Gap of an Ising-like XXZ ferromagnet on the checkerboard lattice

Spins ½ sit on the checkerboard lattice (each site has 4 axial bonds and 2 diagonal bonds). H sums a term h over the bonds: P + 3Q on axial bonds and 2P + 2Q on diagonal bonds, where P projects on |↑↑⟩ − |↓↓⟩ and Q on the singlet. Bound the least nonzero level Δ in the limit of large tori.

All bounds are rounded outwards (lower ones down, upper ones up). The percentage width comes from the printed bounds.

In Pauli matrices, h = 1 − XX′ − (1/2)YY′ − (1/2)ZZ′ on axial bonds and h = 1 − XX′ on diagonal bonds. The two uniform products of |↑⟩ ± |↓⟩ have zero energy, and overlap by 0 per site.

Upper bounds. Call one ground state's spin 0 and the orthogonal spin 1. Then h on axial bonds gives 01 the energy 2, with amplitude −1 for 01 ↔ 10; h on diagonal bonds gives 01 the energy 2, with amplitude 0 for 01 ↔ 10. Waves of a few flips become orthogonal to both ground states on large tori. One flip spread evenly over all sites costs 4 × 1 + 2 × 2 = 8.

Lower bounds come from H² ≥ γH. In H², products of disjoint bonds are ≥ 0, and adjacent ones obey {h,h′} ≥ −c(h + h′), with c set by the worse parity sector of three spins:
axial then axial, on ↑↑↑, ↓↓↑, ↓↑↓, ↑↓↓: h + h′ = [[2,−1,0,−1], [−1,4,−3,0], [0,−3,6,−3], [−1,0,−3,4]]/2, {h,h′} = [[1,−2,3,−2], [−2,3,−6,5], [3,−6,9,−6], [−2,5,−6,3]]/2, c = 1/2
axial then diagonal, on ↑↑↑, ↓↓↑, ↓↑↓, ↑↓↓: h + h′ = [[3,−1,0,−2], [−1,3,−2,0], [0,−2,5,−3], [−2,0,−3,5]]/2, {h,h′} = [[1,−1,2,−2], [−1,1,−2,2], [2,−2,3,−3], [−2,2,−3,3]], c = 2/7
diagonal then diagonal, on ↑↑↑, ↓↓↑, ↓↑↓, ↑↓↓: h + h′ = [[2,−1,0,−1], [−1,2,−1,0], [0,−1,2,−1], [−1,0,−1,2]], {h,h′} = [[2,−2,2,−2], [−2,2,−2,2], [2,−2,2,−2], [−2,2,−2,2]], c = 0
Also h ≤ h² ≤ 3h on axial bonds and h² = 2h on diagonal bonds. So the weakest bonds, the axial ones, are left with γ = 1 − 4 × 2/7 − 6 × 1/2 ≈ −3.1, which proves nothing.

Knabe's argument squares the star of bonds at each site, which counts each adjacent pair once and each h² twice. The star of 6 has gap ≥ 1.614. Then the weakest bonds, the axial ones, are left with γ = 1.614 + 1.614 − 3, and Δ ≥ 0.228.
The triangles of bonds have gap 4 − √2 ≥ 2.585. Square each instead, correct the count of h², and pay c for the adjacent pairs left over. Then the weakest bonds, the axial ones, are left with γ = 2 × 2.585 − 3 − 2 × 2/7 − 4 × 1/2 ≈ −0.40, which proves nothing.

A semidefinite program instead splits H² − γH, sharing out its nearby products and each P and Q among clusters so that every cluster's operator is ≥ 0:
clusters added | shapes so far | unknown weights | Δ ≥ | seconds
three connected sites | 5 | 14 | 3.34 | 0.03
a site with its neighbours and all their mutual bonds | 6 | 44 | 5.50 | 0.2
loops of 3, 4 and 8 sites | 8 | 58 | 7.99999 | 0.9

So 7.99999 ≤ Δ ≤ 8, a width of under 0.001% of the upper bound.